Ising model on the simple cubic lattice, with J₁, J₂, J₃, J₅, J₆ and J₇

The infinite simple cubic lattice consists of the integer points (x, y, z), with metric R² = x² + y² + z². Each site has a spin σ = ±1, and H = Σ J σᵢσⱼ, counting each pair once, with couplings labelled by symmetry class.

class | R² | example | pairs per site
1 | 1 | (0,0,0) to (1,0,0) | 3
2 | 2 | (0,0,0) to (1,1,0) | 6
3 | 3 | (0,0,0) to (1,1,1) | 4
5 | 5 | (0,0,0) to (2,1,0) | 12
6 | 6 | (0,0,0) to (2,1,1) | 12
7 | 8 | (0,0,0) to (2,2,0) | 6

Bound the ground-state energy per site, E₀, for (J₁, J₂, J₃, J₅, J₆, J₇) = (4, −2, −1, 1, 1, 1), (20, 7, −11, −10, −1, 6), (−20, −13, −7, 7, 1, 3) and (−4, −1, 1, 1, 1, −1).

With spatial averages C = ⟨σᵢσⱼ⟩, the energy per site is E = 3J₁C₁ + 6J₂C₂ + 4J₃C₃ + 12J₅C₅ + 12J₆C₆ + 6J₇C₇. An inequality that holds in every state of a small cluster can be averaged over all the cluster's symmetry images. That makes it a linear constraint on these moments in any configuration, periodic or not. Below, a, b, c, … are the values on a cluster's sites, in order, and brackets give the classes of their pairs. Each step adds a constraint that the last optimum violates, and minimizes E again. The steps were picked from a wider search, with the final certificate known.

For (4, −2, −1, 1, 1, 1), E = 12C₁ − 12C₂ − 4C₃ + 12C₅ + 12C₆ + 6C₇. Term by term, E ≥ −58 at the moments (C₁, C₂, C₃, C₅, C₆, C₇) = (−1, 1, 1, −1, −1, −1).
On the right triangle a (0,0,0), b (2,1,0), c (0,0,1) [ac in class 1; ab in 5; bc in 6], ⟨(a+b+c)²⟩ = 3 + 2C₁ + 2C₅ + 2C₆ ≥ 1, as the sum is odd, so L₁ = 1 + C₁ + C₅ + C₆ ≥ 0. It was −2 at the last optimum; now linear programming gives E ≥ −34 at (−1, 1, 1, −1, 1, −1).
On the equilateral triangle a (2,0,0), b (0,2,0), c (0,0,2) [all pairs in class 7], (a+b+c)² ≥ 1 gives L₂ = 1 + 3C₇ ≥ 0. It was −2; now E ≥ −30 at (−1, 1, 1, −1, 1, −1/3).
On (0,0,0), (1,0,0), (2,2,0) [ab in 1; bc in 5; ac in 7], (a+b+c)² ≥ 1 gives L₃ = 1 + C₁ + C₅ + C₇ ≥ 0. It was −4/3, but (−1, 1, 1, 1/3, −1/3, −1/3) still reaches −30.
On (1,0,0), (2,1,0), (0,0,1) [ab, ac in 2; bc in 6], (b+c−a)² ≥ 1 gives L₄ = 1 − 2C₂ + C₆ ≥ 0. It was −4/3; now E ≥ −22 at (−1, 1, 1, −1, 1, 1).
On (0,0,0), (1,1,0), (0,0,1) [ac in 1; ab in 2; bc in 3], (a−b+c)² ≥ 1 gives L₅ = 1 + C₁ − C₂ − C₃ ≥ 0. It was −2, but (1/3, 1/3, 1, −1, −1/3, −1/3) still reaches −22.
On (0,0,0), (1,2,0), (2,0,1) [ab, ac in 5; bc in 6], (a+b+c)² ≥ 1 gives L₆ = 1 + 2C₅ + C₆ ≥ 0. It was −4/3; now E ≥ −58/3 at (−1/3, 1/3, 1/3, −1/3, −1/3, −1/3).
On a (0,−1,0), b (0,0,0), c (1,0,0), d (2,1,0), e (1,0,1) [ab, bc, ce in 1; ac, be, cd in 2; ae, de in 3; bd in 5; ad in 7], ⟨(a+b−c+d−e)²⟩ = 5 + 2C₁ − 6C₂ − 4C₃ + 2C₅ + 2C₇ ≥ 1, so L₇ = 2 + C₁ − 3C₂ − 2C₃ + C₅ + C₇ ≥ 0. It was −2/3; now E ≥ −18 at (−2/3, 1/3, 0, 0, −1/3, −1/3).
The certificate is E + 18 = 9L₁ + L₂ + L₃ + 3L₄ + 2L₇, in which no term is negative. From above, a search of periodic cells suggests σ = −1 only where 2x + 2y + z ≡ 0, 1 mod 4 (4-site cell). Per cell 10 of 12, 8 of 24, 8 of 16, 24 of 48, 32 of 48 and 16 of 24 pairs are antiparallel, which matches the optimum, so E₀ = −18.
Relative to the ordering energy (a uniformly random configuration’s energy minus this one’s), 18, the gap went 222%, 89%, 67%, 67%, 22%, 22%, 7.4%, 0, and dropping one constraint reopens it to 33% (L₁), 11% (L₂), 4.4% (L₃), 30% (L₄) or 7.4% (L₇). For general couplings the multipliers are (12J₂ + 12J₅ + 48J₆ − 3J₁ − 12J₃)/4 on L₁, (4J₂ + 16J₆ + 8J₇ − J₁ − 4J₃ − 12J₅)/4 on L₂, (9J₁ − 12J₂ + 20J₃ + 12J₅ − 48J₆)/4 on L₃, (3J₁ − 12J₂ + 12J₃ − 12J₅)/4 on L₄, 3J₁ − 12J₅ on L₅ and (12J₅ − 3J₁ − 4J₃)/2 on L₇. Varying J₃ alone, the proof holds for −6/5 ≤ J₃ ≤ 0. Above 0 the structure is beaten by σ = −1 only where x + y + z ≡ 0 mod 2 (2-site cell, rock-salt order), with moments (−1, 1, −1, −1, 1, 1).

For (20, 7, −11, −10, −1, 6), E = 60C₁ + 42C₂ − 44C₃ − 120C₅ − 12C₆ + 36C₇. With L₁ to L₇, E ≥ −290 at (−1, −1, 1, 1, 1, −1/3).
On (2,0,0), (0,2,0), (0,0,1) [ac, bc in 5; ab in 7], (a+b−c)² ≥ 1 gives L₈ = 1 − 2C₅ + C₇ ≥ 0. It was −4/3; now E ≥ −242 at (−1, −1, 1, 1, 1, 1).
On a (0,−1,0), b (0,0,0), c (2,0,0), d (0,1,0), e (2,0,1) [ab, bd, ce in 1; ad, bc in a further class 4, with R² = 4; ac, be, cd in 5; ae, de in 6], ⟨(a+b−c+d−e)²⟩ = 5 + 6C₁ − 6C₅ − 4C₆ ≥ 1, so L₉ = 2 + 3C₁ − 3C₅ − 2C₆ ≥ 0. It was −6; now E ≥ −182 at (−2/3, −1, 1, 2/3, −1, 1/3).
On a (0,0,−1), b (0,−1,0), c (−1,0,0), d (0,0,0), e (1,1,0), f (1,0,1), g (0,1,1) [ad, bd, cd in 1; ab, ac, bc, de, df, dg, ef, eg, fg in 2; ae, bf, cg in 3; af, ag, be, bg, ce, cf in 5], ⟨(a+b+c+d−e−f−g)²⟩ = 7 + 6C₁ + 6C₂ − 6C₃ − 12C₅ ≥ 1, so L₁₀ = 1 + C₁ + C₂ − C₃ − 2C₅ ≥ 0. It was −3; now E ≥ −1106/15 at (1/3, 1/5, 13/15, 1/3, 1, −1/3).
On the centred tetrahedron a (0,0,0), b (2,2,0), c (1,1,1), d (2,0,2), e (0,2,2) [ac, bc, cd, ce in 3; ab, ad, ae, bd, be, de in 7], ⟨(a+b−c+d+e)²⟩ = 5 − 8C₃ + 12C₇ ≥ 1, so L₁₁ = 1 − 2C₃ + 3C₇ ≥ 0. It was −26/15; now E ≥ −72 at (−13/21, 2/7, 0, 1/3, −3/7, −1/3).
The certificate is E + 72 = 8L₂ + 9L₈ + 6L₉ + 42L₁₀ + L₁₁. Take σ = −1 only where x + 2y − z ≡ 0, 1 mod 4 (4-site cell). Per cell 8 of 12, 12 of 24, 8 of 16, 16 of 48, 24 of 48 and 16 of 24 pairs are antiparallel, and the moments are (−1/3, 0, 0, 1/3, 0, −1/3), so E₀ = −72.
Relative to the ordering energy, 72, the gap went 303%, 236%, 153%, 2.4%, 0, and dropping one constraint reopens it to 14% (L₂), 17% (L₈), 32% (L₉), 153% (L₁₀) or 2.4% (L₁₁). The simpler choice of σ = +1 everywhere has moments (1, 1, 1, 1, 1, 1), so the certificate's nonzero terms are L₂ = 4 and L₁₁ = 2, and it lies 8·4 + 2 = 34 above the lower bound.

For (−20, −13, −7, 7, 1, 3), E = −60C₁ − 78C₂ − 28C₃ + 84C₅ + 12C₆ + 18C₇. With L₁ to L₁₁, E ≥ −592/3 at (1, 1, −2/3, −1, 1, −1/3).
On (0,0,0), (1,0,0), (2,1,0) [ab in 1; bc in 2; ac in 5], (a−b+c)² ≥ 1 gives L₁₂ = 1 − C₁ − C₂ + C₅ ≥ 0. It was −2; now E ≥ −98 at (5/9, 2/9, 1, −2/9, −5/9, 1/3).
On a (0,−1,0), b (1,0,0), c (2,0,0), d (1,0,1), e (0,1,1) [bc, bd in 1; ab, cd, de in 2; ad, be in 3; ac, ae in 5; ce in 6], ⟨(a−b+c−d+e)²⟩ = 5 − 6C₂ − 4C₃ + 4C₅ + 2C₆ ≥ 1, so L₁₃ = 2 − 3C₂ − 2C₃ + 2C₅ + C₆ ≥ 0. It was −5/3; now E ≥ −88 at (1, −1/3, 1, −1/3, −1/3, 1/3).
On a (2,0,0), b (0,1,0), c (1,1,0), d (0,0,1), e (1,0,1) [bc, de in 1; ac, ae, bd, ce in 2; be, cd in 3; ab, ad in 5], ⟨(a+b−c+d−e)²⟩ = 5 − 4C₁ − 4C₃ + 4C₅ ≥ 1, so L₁₄ = 1 − C₁ − C₃ + C₅ ≥ 0. It was −4/3; now E ≥ −424/5 at (3/5, 1/5, 1/5, −1/5, −3/5, −1/5).
On a (0,0,−1), b (0,−1,0), c (0,0,0), d (1,0,0), e (2,0,0), f (1,1,0), g (1,−1,1), k (0,1,1), add these lines, whose means follow the arrows:
  cd − (ac + bc + df) − 2de → −4C₁
  ab + bg − (cf + ck) − 2(ad + bd + dg) → −6C₂
  eg − cg − 2dk → −2C₃
  2ak + ae + be + bf + bk + fg + gk → 8C₅
  ag + ek → 2C₆
Over 2⁸ states the least sum is −6, so L₁₅ = 3 − 2C₁ − 3C₂ − C₃ + 4C₅ + C₆ ≥ 0. It was −2/5; now E ≥ −244/3 at (2/3, 1/3, 1/3, 0, −1/3, −1/9).
The certificate is E + 244/3 = 6L₁₁ + 42L₁₂ + (10/3)L₁₃ + (2/3)L₁₄ + (26/3)L₁₅. Take σ = −1 only where y − z ≡ 0, 1, 2 mod 6 (6-site cell). Per cell 4 of 18, 12 of 36, 8 of 24, 40 of 72, 40 of 72 and 20 of 36 pairs are antiparallel, and the moments are (5/9, 1/3, 1/3, −1/9, −1/9, −1/9), so E₀ = −244/3.
Relative to the ordering energy, 244/3, the gap went 143%, 20%, 8.2%, 4.3%, 0, and dropping one constraint reopens it to 4.9% (L₁₁), 36% (L₁₂), 2.0% (L₁₃), 0.82% (L₁₄) or 4.3% (L₁₅). The simpler choice of σ = −1 only where z ≡ 0, 1 mod 4 (4-site cell) has moments (2/3, 1/3, 0, 0, −1/3, −1/3), so the certificate's nonzero terms are L₁₃ = 2/3, L₁₄ = 1/3 and L₁₅ = 1/3, and it lies (10/3)·(2/3) + (2/3)·(1/3) + (26/3)·(1/3) = 16/3 above the lower bound.

For (−4, −1, 1, 1, 1, −1), E = −12C₁ − 6C₂ + 4C₃ + 12C₅ + 12C₆ − 6C₇. With L₁ to L₁₅, E ≥ −34 at (1, 0, −1, 0, −1, 1).
On (1,2,0), (0,0,1), (2,1,2) [all pairs in class 6], (a+b+c)² ≥ 1 gives L₁₆ = 1 + 3C₆ ≥ 0. It was −2; now E ≥ −28 at (1, −1/3, −1, −1/3, −1/3, 1).
On a (0,0,0), b (1,0,0), c (0,1,0), d (1,1,0), e (2,2,0) [ab, ac, bd, cd in 1; ad, bc, de in 2; be, ce in 5; ae in 7], ⟨(b+c+e−a−d)²⟩ = 5 − 8C₁ + 2C₂ + 4C₅ − 2C₇ ≥ 1, so L₁₇ = 2 − 4C₁ + C₂ + 2C₅ − C₇ ≥ 0. It was −4; now E ≥ −22 at (1/6, 1/3, −1, −1/3, −1/3, 1).
On the regular hexagon a (0,1,0), b (1,2,0), c (0,0,1), d (2,2,1), e (1,0,2), f (2,1,2), add:
  −(ab + ac + bd + ce + df + ef) → −6C₂
  ad + ae + bc + bf + cf + de → 6C₆
  −(af + be + cd) → −3C₇
Over 2⁶ states the least sum is −3, so L₁₈ = 1 − 2C₂ + 2C₆ − C₇ ≥ 0. It was −4/3; now E ≥ −124/7 at (3/7, 5/21, −1, −1/3, −1/3, −1/7).
On a (0,0,−1), b (0,−1,0), c (1,−1,0), d (−1,0,0), e (2,0,0), f (−1,1,0), g (1,1,0), k (2,1,0), l (0,2,0), m (1,2,0), o (0,0,1), add:
  −(ek + lm) − 5(bc + df) − 6(gk + gm) → −24C₁
  4km − (ce + fl) − 2bd − 3(ab + ad + bo + do) → −12C₂
  3(ac + af + co + fo) − 6(ag + go) → 0, in class 3
  5(ck + fm) + 3(bg + dg) + 2(bf + cd) + be + dl + em + kl → 24C₅
  6(ak + am + ko + mo) → 24C₆
  −2cf − 5(bk + dm) → −12C₇
  6ao − 3(cg + fg) → 0, in class 4
  cm + fk − (bl + de) → 0, in a further class 8′, with R² = 9
  cl + ef − (bm + dk) → 0, in a further class 9, with R² = 10
Over 2¹¹ states the least sum is −24, so L₁₉ = 2 − 2C₁ − C₂ + 2C₅ + 2C₆ − C₇ ≥ 0. It was −2/7; now E ≥ −16 at (2/3, 1/3, −1, 0, −1/3, −1/3).
On a (1,0,−1), b (0,1,−1), c (0,−1,0), d (1,−1,0), e (−1,0,0), f (0,0,0), g (2,0,0), k (−1,1,0), l (2,1,0), m (0,2,0), o (1,2,0), p (1,0,1), r (0,1,1), add:
  −(gl + mo) − 3(cf + ef) − 5(cd + ek) → −18C₁
  dg + km − 2ce − 3(ad + af + bf + bk + dp + fp + fr + kr) → −24C₂
  3(ac + be + cp + er) → 12C₃
  5(ck + de) + 2(cg + em) + dl + go + ko + lm → 18C₅
  3(ak + am + bd + bg + dr + gr + kp + mp) → 24C₆
  −(cl + eo) − 2gm − 8dk → −12C₇
  3(ap + br) − 3(fg + fm) → 0, in class 4
  cm + eg − (do + kl) → 0, in class 8′
  co + el − (dm + gk) → 0, in class 9
Over 2¹³ states the least sum is −24, so L₂₀ = 4 − 3C₁ − 4C₂ + 2C₃ + 3C₅ + 4C₆ − 2C₇ ≥ 0. It was −2; now E ≥ −268/19 at (−1/19, −31/57, −1, −1/3, −1/3, 1).
On a cluster of 17 sites, optimized weights (not listed), checked on all 2¹⁷ states, give L₂₁ = 34 − 21C₁ − 2C₂ + 12C₃ + 53C₅ + 38C₆ − 14C₇ ≥ 0. It was −1148/57; now E ≥ −1040/81 at (94/243, 13/243, −17/81, −34/243, −1/3, 55/243).
The certificate is E + 1040/81 = (44/81)L₁₆ + (32/27)L₁₇ + (4/27)L₁₈ + (14/27)L₁₉ + (14/9)L₂₀ + (2/27)L₂₁. Take σ = +1 only at (0,0,−1), (1,0,−1), (0,−1,0), (−1,0,0), (0,0,0), (1,0,0), (2,0,0), (2,1,0), (2,2,0), (−1,0,1), (0,0,1), (1,0,1), (2,0,1), (−1,0,2), (0,0,2), (1,0,2), (2,0,2), (−1,1,2), (0,1,2), (−1,2,2), (0,2,2), (0,0,3), (1,0,3), (0,1,3), (0,0,4), (1,0,4), with periods (3,3,0), (3,0,3), (0,3,3) (54-site cell). Per cell 44 of 162, 152 of 324, 136 of 216, 352 of 648, 432 of 648 and 152 of 324 pairs are antiparallel, and the moments are (37/81, 5/81, −7/27, −7/81, −1/3, 5/81), so −1040/81 ≤ E₀ ≤ −332/27. The gap, (4/27)·(4/27) + (14/27)·(10/81) + (14/9)·(4/27) + (2/27)·(248/81) = 44/81, comes from L₁₈ = 4/27, L₁₉ = 10/81, L₂₀ = 4/27 and L₂₁ = 248/81. The search did not close it.
Relative to the ordering energy, 332/27, the gap went 177%, 128%, 79%, 44%, 30%, 15%, 4.4%, and dropping one constraint widens it to 13% (L₁₆), 30% (L₁₇), 4.9% (L₁₈), 5.3% (L₁₉), 29% (L₂₀) or 15% (L₂₁). The simpler choice of σ = −1 only where z ≡ 0 mod 2 (2-site cell) has moments (1/3, −1/3, −1, 1/3, −1/3, 1), so the certificate's nonzero terms are L₁₉ = 2/3 and L₂₁ = 20/3, and it lies (14/27)·(2/3) + (2/27)·(20/3) = 68/81 above the lower bound.

The searches whose results were kept took 4 s.